Boundary terms in a cluster bound for the Hubbard model on a chain with four-rings and five sites per cell at n = 1/2

Spin-½ electrons move on an infinite one-dimensional lattice with sites A, B, C, D and E in each cell. Each cell's bonds, with the far end's cell offset in brackets, are of four types:
  α: A–E
  β: B–C, B–D
  γ: C–E, D–E
  δ: A–A(1)
Coordination numbers are 3 for A and E, and 2 for B, C and D.

  H = −Σ_bonds t T_ij + Σ_sites U d_i,

with T_ij = Σ_σ (c†_iσ c_jσ + h.c.), n_i = n_i↑ + n_i↓ and d_i = n_i↑ n_i↓. Here t = 1 and U = 4. There are n = 1/2 electrons per site, or 5/2 per cell, and e is the ground-state energy per site.

Take the cluster A0 B0 C0 E0 A1 E1, with sites numbered 1 to 6 in that order. Sites are named by position, so B1 is site B of cell 1. Which equalities between the means of equivalent operators raise its lower bound on e most, starting from equal weights?

Bounds are rounded outwards (lower ones down, upper ones up). Gaps and percentages come from the printed numbers.

Averaging a ground state over the lattice's symmetries keeps its energy and gives equivalent terms equal means. The equivalent sites are C ~ D. So if a cluster operator h has the same total coefficient, for each type of term, as one cell of H − μ Σ n_i, then 5e − 2.5μ = ⟨h⟩, which is at least the lowest level λ of h over all sectors of particle number and Sᶻ. Each bound has its own best μ, and a cluster's means refer to a mixture of the lowest states of h with the right density. The cluster has the bonds α 14 56, β 23, γ 34, δ 15. Equal weights give
  h = −0.5(T_14 + T_56) − 2(T_23 + T_34) − T_15 + 2(d_1 + d_4 + d_5 + d_6) + 4 d_2 + 8 d_3 − μ[0.5(n_1 + n_4 + n_5 + n_6) + n_2 + 2 n_3],
and e ≥ −1.0610 at μ ≈ −1.26. The largest sector has 400 states. Some of the means that should agree are (uncertified)
  d_4 0.110, d_6 0.0004;
  T_14 0.676, T_56 0.570;
  n_1 0.488, n_5 0.553;
  n_4 0.832, n_6 0.156.

Upper bounds come from trial states. Uncorrelated sites, filled at random so as to minimize just the on-site terms, have energy 0. A Hartree–Fock state with no appreciable local spins and about equal densities on equivalent sites gives e ≤ −0.7989. Matrix-product states of bond dimension 16, 40 and 100 give e ≤ −0.8838, −0.8939 and −0.8960. A gap is the distance from a lower bound to −0.8960, relative to the energy 0.8960 gained over the uncorrelated sites.

If operators F and G are equivalent in the lattice, a multiple of F − G may be added to h, and the best one forces ⟨F⟩ = ⟨G⟩. We write S_i for the spin at i, X_ij = Σ_σ (c†_iσ c_jσ + h.c.) n_i,−σ, S_ij = ½ c†_i σ c_j + h.c. (σ being the Pauli matrices) and R_kij = c†_k↑ c†_k↓ (c_i↓ c_j↑ + c_j↓ c_i↑) + h.c. For the five types of operator whose means disagree most, among simple ones on up to three orbitals, imposing just the most violated relation gives
  n_4 T_15 − n_6 T_15, with mean 0.693: e ≥ −1.0153;
  n_4 − n_6, with mean 0.676: e ≥ −1.0184;
  n_4 n_5 − n_1 n_6, with mean 0.396: e ≥ −1.0278;
  n_1 n_4 − n_5 n_6, with mean 0.326: e ≥ −1.0315;
  n_4 T_56 − n_6 T_14, with mean 0.319: e ≥ −1.0341.
Each step below makes such trials and keeps the best, reoptimizing all coefficients. An arrow is a translation, and ~ another symmetry.
step | F | G | their sites | ⟨F⟩, ⟨G⟩ before | both after | lower bound | its rise as a share of the starting gap
1 | n_4 T_15 | n_6 T_15 | E0 A0 A1 ~ E1 A0 A1 | 0.747, 0.054 | 0.437 | −1.0153 | 28%
2 | X_41 | X_65 | E0 A0 → E1 A1 | 0.199, 0.086 | 0.156 | −1.0128 | 1.5%
3 | S_4·S_15 | S_6·S_15 | E0 A0 A1 ~ E1 A0 A1 | −0.073, −0.263 | −0.127 | −1.0058 | 4.2%
4 | T_56 | T_14 | A1 E1 → A0 E0 | 0.904, 0.760 | 0.802 | −1.0031 | 1.6%
5 | n_5 T_14 | n_1 T_56 | A1 A0 E0 ~ A0 A1 E1 | 0.361, 0.300 | 0.327 | −1.0020 | 0.7%
6 | R_615 | R_415 | E1 A0 A1 ~ E0 A0 A1 | 0.091, 0.043 | 0.067 | −1.0004 | 1.0%
7 | n_4 | n_6 | E0 → E1 | 0.581, 0.538 | 0.571 | −0.9997 | 0.4%
8 | T_16 | T_45 | A0 E1 ~ E0 A1 | 0.573, 0.526 | 0.544 | −0.9991 | 0.4%
9 | X_64 | X_46 | E1 E0 ~ E0 E1 | 0.008, −0.015 | −0.005 | −0.9986 | 0.3%
10 | S_6·S_45 | S_4·S_16 | E1 E0 A1 ~ E0 A0 E1 | 0.009, −0.009 | −0.004 | −0.9981 | 0.3%
11 | S_1·S_4 | S_5·S_6 | A0 E0 → A1 E1 | −0.081, −0.096 | −0.087 | −0.9974 | 0.4%
12 | X_14 | X_56 | A0 E0 → A1 E1 | 0.172, 0.153 | 0.162 | −0.9971 | 0.2%
13 | S_5·S_16 | S_1·S_45 | A1 A0 E1 ~ A0 E0 A1 | −0.167, −0.177 | −0.172 | −0.9968 | 0.2%
14 | d_4 T_15 | d_6 T_15 | E0 A0 A1 ~ E1 A0 A1 | 0.021, 0.017 | 0.020 | −0.9966 | 0.1%
15 | S_4·S_56 | S_6·S_14 | E0 A1 E1 ~ E1 A0 E0 | 0.001, −0.003 | 0.0003 | −0.9966 | 0%

Steps 1, 2, 3, 5, 6, 8, 9, 10, 11, 12, 13, 14 and 15 bring in operators that h did not contain. Rounded to three decimals, the final certificate, at μ = −1.138, adds to h
  −0.072(n_4 T_15 − n_6 T_15) + 0.718(X_41 − X_65) − 0.162(S_4·S_15 − S_6·S_15) + 0.321(T_56 − T_14) + 0.039(n_5 T_14 − n_1 T_56) + 0.164(R_615 − R_415) + 0.469(n_4 − n_6) + 0.093(T_16 − T_45) + 0.15(X_64 − X_46) + 0.158(S_6·S_45 − S_4·S_16) + 0.735(S_1·S_4 − S_5·S_6) + 0.155(X_14 − X_56) + 0.207(S_5·S_16 − S_1·S_45) + 0.588(d_4 T_15 − d_6 T_15) + 0.117(S_4·S_56 − S_6·S_14).
With 0, 1, 2, … electrons the lowest levels are about 0.00, −1.40, −2.138, −2.138, −2.138, −1.79, −0.84, 1.35, 4.66, 8.60, 12.71, 19.99, 31.38. The proved minimum gives e ≥ [−2.1381 − 1.138 × 2.5]/5 ≥ −0.9967. A separate certificate, not shown, has less rounded coefficients, and its own minimum over all particle numbers gives −0.9966.

Optimizing the weights of H's terms imposes 5 relations and gives −0.9981. Whole families, with P_ij = c†_i↑ c†_i↓ c_j↓ c_j↑ + h.c. and Y_ij = Σ_σ (c†_iσ c_jσ + h.c.)(n_i,−σ − n_j,−σ)², add to that:
family | more relations | lower bound | share of that gap closed
+ X_ij | 6 | −0.9966 | 1.5%
+ R_kij | 6 | −0.9967 | 1.4%
+ S_k·S_ij | 6 | −0.9968 | 1.3%
+ n_k T_ij | 6 | −0.9969 | 1.2%
+ Y_ij | 2 | −0.9969 | 1.2%
+ n_k S_i·S_j | 6 | −0.9969 | 1.2%
+ n_i n_j | 2 | −0.9970 | 1.1%
+ S_i·S_j | 2 | −0.9973 | 0.8%
+ n_k n_i n_j | 2 | −0.9976 | 0.5%
+ P_ij | 2 | −0.9977 | 0.4%
+ d_k S_i·S_j | 6 | −0.9977 | 0.4%
+ d_k T_ij | 6 | −0.9979 | 0.2%
+ n_i d_j | 6 | −0.9979 | 0.2%
+ T_ij | 1 | −0.9980 | 0.1%
+ d_i d_j | 2 | −0.9980 | 0.1%
+ the families on up to two orbitals together | 23 | −0.9964 | 1.7%
+ the families on up to three orbitals together | 61 | −0.9964 | 1.7%
The first eight families' largest mismatches at the optimized weights are X_41 0.173 against X_65 0.130; R_546 0.100 against R_146 0.086; S_6·S_15 −0.090 against S_4·S_15 −0.134; n_6 T_45 0.335 against n_4 T_16 0.306; Y_14 0.314 against Y_56 0.246; n_4 S_5·S_6 −0.028 against n_6 S_1·S_4 −0.052; n_1 n_4 0.217 against n_5 n_6 0.187; S_5·S_6 −0.056 against S_1·S_4 −0.089.
The last row took 0.6 s from a warm start, and the 15 chosen relations reach 99.7% of its gain over their starting point.

The gap 0.1004 of the best bound splits among the terms of H by the difference of their uncertified means:
term | coefficient per site | mean in the bound | in the best trial state | part of the gap
d_i on A | 0.8 | 0.031 | 0.026 | −0.004
d_i on B | 0.8 | 0.012 | 0.019 | 0.006
d_i on C and D | 1.6 | 0.0184 | 0.0177 | −0.001
d_i on E | 0.8 | 0.035 | 0.029 | −0.005
T_ij on α bonds | −0.2 | 0.826 | 0.591 | 0.047
T_ij on β bonds | −0.4 | 0.877 | 0.891 | −0.006
T_ij on γ bonds | −0.4 | 0.939 | 0.888 | 0.020
T_ij on δ bonds | −0.2 | 0.984 | 0.769 | 0.043

Result: −0.9964 ≤ e ≤ −0.8960, a gap of 11%. The lower bound comes from adding the families on up to two orbitals together, by a separate certificate that is not shown. The best mean-field energy found, −0.7989, is too high by 0.0971 to 0.1975.